Stark shift of isopropylamine at 40 kV/cm

Treat isopropylamine (SMILES CC(C)N), with the dihedral H–C–N–(lone pair) near 180°, as a rigid rotor with principal axes a, b and c, ignoring nuclear spin and any torsion or inversion (whose tunnelling can average away a component of a real dipole). Its calculated dipole (B3LYP/def2-SVPD) is 0.11 D along the b axis and 1.29 D along the c axis. With no angular momentum about the field, a state is a function of the field's direction n = (x, y, z) in the frame (a, b, c). In GHz, with its rounded rotational constants, a coupling of 0.5034 per D·kV/cm and L = −i n×∇ on the unit sphere,

H = 8.33 L_x² + 7.91 L_y² + 4.63 L_z² − 2.2y − 26z.

Bound its lowest eigenvalue E, and how well 40 kV/cm orients the dipole. All claims are about this model, not about experiment.

Bounds, including derived ones and any figure marked "at least", are rounded outwards (lower ones down, upper ones up), and the field term's minimum is rounded down. Gaps and percentages come from the printed bounds.

The field term alone gives E ≥ −26.0930. To use the kinetic energy, take Barta's bound E ≥ min Hψ/ψ with ψ = exp(k·n). The linear part of this local energy is (12.96k_y − 2.2)y + (16.24k_z − 26)z, when k_x = 0, and the rest is −8.33(n×k)_x² − 7.91(n×k)_y² − 4.63(n×k)_z². Cancelling the linear part, with k ≈ (0, 0.17, 1.6), proves E ≥ −21.6. The better choice k = (0, 0.095, 0.98) has

Hψ/ψ ≈ −0.969y − 10.085z − 7.639x² − 8y² + 1.551yz − 0.075z².

Add 8.09(x² + y² + z² − 1), which is zero, and complete the squares:

0.4515x² + 0.08987(y + 8.63z − 5.39)² + 1.322(z − 0.652)² − 11.263.

Done in exact fractions, this gives E ≥ −11.27.

From above, k = (0, 0.1, 1.17) has |⟨n⟩| = coth 2|k| − 1/(2|k|) = 0.592614, with |k| = 1.17427, and energy (0.592614/1.17427)(6.48·0.1² + 8.12·1.17² − 2.2·0.1 − 26·1.17). Hence E ≤ −9.820.

For a convergent ladder, keep the spherical harmonics up to J, and within the rest replace the field term by its minimum, about −26.0930. That lowers H and leaves only shell J + 1 coupled; higher shells lie above 4.63(J + 2)(J + 3) − 26.0930. At J = 0 the coupled levels solve E = −2.2²/[3(−13.13 − E)] − 26²/[3(−9.85 − E)], the rest of shell 1 lies at −13.55, and the bound is the least of all these.

J | lower | Ritz (upper) | gap/|E| | time
0 | −21 | 0 | 212% | 4 ms
1 | −10.7 | −9.0 | 17% | 5 ms
2 | −9.910 | −9.874 | 0.36% | 6 ms
3 | −9.90109 | −9.90078 | 0.0031% | 6 ms
4 | −9.9010410 | −9.9010397 | 1.3×10⁻⁵% | 6 ms
5 | −9.9010409 | −9.9010408 | 1.0×10⁻⁶% | 10 ms

So the exponentials miss E by 14% from below and 0.82% from above, and the ladder passes them at J = 1 and J = 2. Second-order perturbation theory, −(2.2²/12.96 + 26²/16.24)/3 = −14.00, is too low by at least 4.0. Harmonic libration about the field, with quanta 20.29 and 20.85, gives half their sum less 26.0930, or −5.523, too high by at least 4.3. Taken alone, the dipole along b gives [−0.12363, −0.12362] and the dipole along c gives [−9.8363, −9.8362]; their sum is too low by at least 0.058.

E is concave in the field, and its slope against the relative field is −√(2.2² + 26²)⟨cos⟩, for the angle between dipole and field. At 39.6 and 40.4 kV/cm it is at least −9.7459 and −10.05676, against at most −9.90104 midway. So (−9.7459 + 9.90104)/0.01 ≤ √(2.2² + 26²)⟨cos⟩ ≤ (−9.90104 + 10.05676)/0.01, and for isopropylamine ⟨cos⟩ lies in [0.5945, 0.5968]. The last Ritz state has ⟨n⟩ = (0, 0.059, 0.593), uncertified, for a dipole along (0, 0.084, 0.996). The next eigenvalue of this H, 12.54 above E without a field, lies in [8.544212, 8.544213] by the last row's matrices, which is 18.4452 to 18.4453 above it.

Gaps and ratios use the printed bounds unless stated. Intermediate decimals and uncertified values are each rounded from full precision, but the libration estimate uses the printed ones. The comparisons with E use the table's best bounds, which are tighter than the worked exponentials'.